Temple's bound for HeH₅⁶⁺ as a piece of the face-centred cubic lattice

Nuclei 1–6, of charges 1, 1, 1, 2, 1, 1, are fixed at (0,0,1), (0,1,0), (1,0,2), (1,1,1), (1,2,2) and (2,2,1), in units of 3/√2. An electron in ℝ³, at distances r₁, …, r₆ from them, has H = −½Δ − 1/r₁ − 1/r₂ − 1/r₃ − 2/r₄ − 1/r₅ − 1/r₆ in atomic units. We enclose its ground energy E from a trial function's mean ⟨H⟩ and variance σ².

Bounds are rounded outwards (lower ones down, upper ones up), and gaps come from the printed numbers. Each basis's ⟨H⟩ and Eckart's numerator are rounded up, and ρ and Eckart's denominator down.

The point group is C₁, and no two sites are equivalent. The distances, which the sums use unrounded, are
site | to 1 | to 2 | to 3 | to 4 | to 5 | to 6 | others' charge/distance, summed | ⟨H⟩ in its 1s orbital
1 | 0 | 3 | 3 | 3 | 5.20 | 6 | 1.69 | −2.18
2 | 3 | 0 | 5.20 | 3 | 5.20 | 5.20 | 1.58 | −2.07
3 | 3 | 5.20 | 0 | 3 | 4.24 | 5.20 | 1.62 | −2.11
4 | 3 | 3 | 3 | 0 | 3 | 3 | 1.67 | −3.67
5 | 5.20 | 5.20 | 4.24 | 3 | 0 | 3 | 1.62 | −2.11
6 | 6 | 5.20 | 5.20 | 3 | 3 | 0 | 1.55 | −2.04

If ρ is at most the next level, then ⟨(H−E)(H−ρ)⟩ ≥ 0, so E ≥ ⟨H⟩ − σ²/(ρ − ⟨H⟩) once ⟨H⟩ < ρ. Birman–Schwinger with N Sturmian shells on each of the 6 sites and a bounded tail certifies these floors under the first three levels:
N | lowest | second | third | time
2 | −6.73 | −4.51 | −4.51 | 40 ms
4 | −4.53 | −2.68 | −2.63 | 90 ms
6 | −3.94 | −2.43 | −2.36 | 0.5 s
8 | −3.785 | −2.384 | −2.313 | 2.7 s
So take ρ = −2.39.

As a first trial function u, add up
3e^(−0.4r₄²) + 10e^(−3r₄²).
With T = −½Δ and V = T − H, normalized u has ⟨T⟩ = 1.67, ⟨V⟩ = 5.22, ‖Tu‖² = 8.81, 2⟨Tu,Vu⟩ = 29.17 and ⟨V²⟩ = 37.68. So ⟨H⟩ is in [−3.55, −3.54] and σ² = ‖Hu‖² − ⟨H⟩² ≈ 8.81 − 29.17 + 37.68 − 12.60, from unrounded integrals, is at most 4.72, which gives E ≥ −3.55 − 4.72/1.15 ≥ −7.66.

Now give each site Gaussians with exponents 0.08×2.5ʲ, j = 0–31 for s, 1–10 for p, 1–6 for d and 2–4 for f; the interval integrals take 20 s. Temple uses the Ritz vector, and Lehmann's bound is Temple's maximized over the basis, which grows in j or in angular momentum, whichever gives the smaller σ². The split is the percentage of σ² within 0.06 of a site, from 0.06 to 0.6, and beyond 0.6 (uncertified).
basis | size | ⟨H⟩ | σ² ≤ | split | Temple | Lehmann | its gap/(−E)
s, j≤3 | 24 | −3.452 | 3.84 | 36/55/9 | −7.07 | −5.05 | 44%
s, j≤6 | 42 | −3.660 | 3.11 | 86/14/<1 | −6.11 | −4.68 | 28%
s, j≤10 | 66 | −3.667 | 0.639 | 98/1/1 | −4.17 | −4.03 | 9.9%
s, j≤15 | 96 | −3.6672 | 0.0715 | 93/1/6 | −3.724 | −3.721 | 1.5%
s, j≤20 | 126 | −3.66720 | 0.0117 | 58/4/38 | −3.6764 | −3.6759 | 0.24%
s, j≤25 | 156 | −3.66720 | 0.00564 | 13/8/79 | −3.6717 | −3.6712 | 0.11%
sp, j≤25 | 336 | −3.66897 | 0.00192 | 38/4/58 | −3.6705 | −3.6704 | 0.039%
spd, j≤25 | 516 | −3.669229 | 0.000859 | 80/2/18 | −3.66991 | −3.66988 | 0.018%
spd, j≤31 | 552 | −3.669229 | 0.000221 | 22/8/70 | −3.66941 | −3.66939 | 0.0044%
spdf, j≤31 | 678 | −3.6692454 | 0.000112 | 40/9/51 | −3.669333 | −3.669327 | 0.0022%
In the last row Temple's bound is 0.000112/1.28 ≈ 8.8×10⁻⁵ under ⟨H⟩, and beats the Sturmian floor −3.785.

Raising the top exponent from 763 to 74506 divides σ² by 8.9 and lifts Temple's bound by 0.45, while the unrounded ⟨H⟩ moves by 3×10⁻⁵. A missing cusp costs variance in proportion to (charge × ψ)² at the site. The best ψ has |ψ| = 0.013 at {1}, |ψ| = 0.010 at {2}, |ψ| = 0.011 at {3}, |ψ| = 1.6 at {4}, |ψ| = 0.011 at {5} and |ψ| = 0.0098 at {6}, which, counting every site, predicts shares of <1%, <1%, <1%, 100%, <1% and <1%; within 0.06 of the sites, the row s, j≤10 has <1%, <1%, <1%, 100%, <1% and <1%. In the row s, j≤3, Lehmann's vector cuts Temple's error, measured from −3.6692454, 2.5-fold although only 47% of it is the wanted state; 13% is the last row's second Ritz state, at −2.36.

Leaving out some of the 678 functions moves the two unrounded bounds as follows:
left out | ⟨H⟩ rises by | Lehmann falls by
j>10 | 3.1×10⁻⁵ | 0.28
exponents up to 0.2 | 8.5×10⁻⁵ | 0.00013
p | 0.00066 | 0.00065
d | 0.00020 | 0.00038
f | 1.6×10⁻⁵ | 5.7×10⁻⁵
those on {1} | 4.6×10⁻⁵ | 3.9×10⁻⁵
those on {2} | 3.2×10⁻⁵ | 4.6×10⁻⁵
those on {3} | 3.9×10⁻⁵ | 4.9×10⁻⁵
those on {4} | 0.77 | 0.72
those on {5} | 3.6×10⁻⁵ | 5.7×10⁻⁵
those on {6} | 2.7×10⁻⁵ | 4.5×10⁻⁵

The second level's floor from N = 2, −4.51, is under E itself and can't serve as ρ. With ρ = −2.68 from N = 4, Temple's last gap would be 0.00011 in place of 8.8×10⁻⁵. Lehmann's method with two levels under ρ = −2.32 gives E ≥ −3.669323. Its floor for the second level, with the second Ritz value, puts that level in [−2.3648, −2.3611], which is [1.3044, 1.3083] above E. By Eckart's inequality, at most (⟨H⟩ − E)/(ρ − E) ≤ 7.8×10⁻⁵/1.27 ≤ 6.2×10⁻⁵ of the last Ritz vector's squared norm lies outside the true state. Altogether −3.669323 ≤ E ≤ −3.6692454.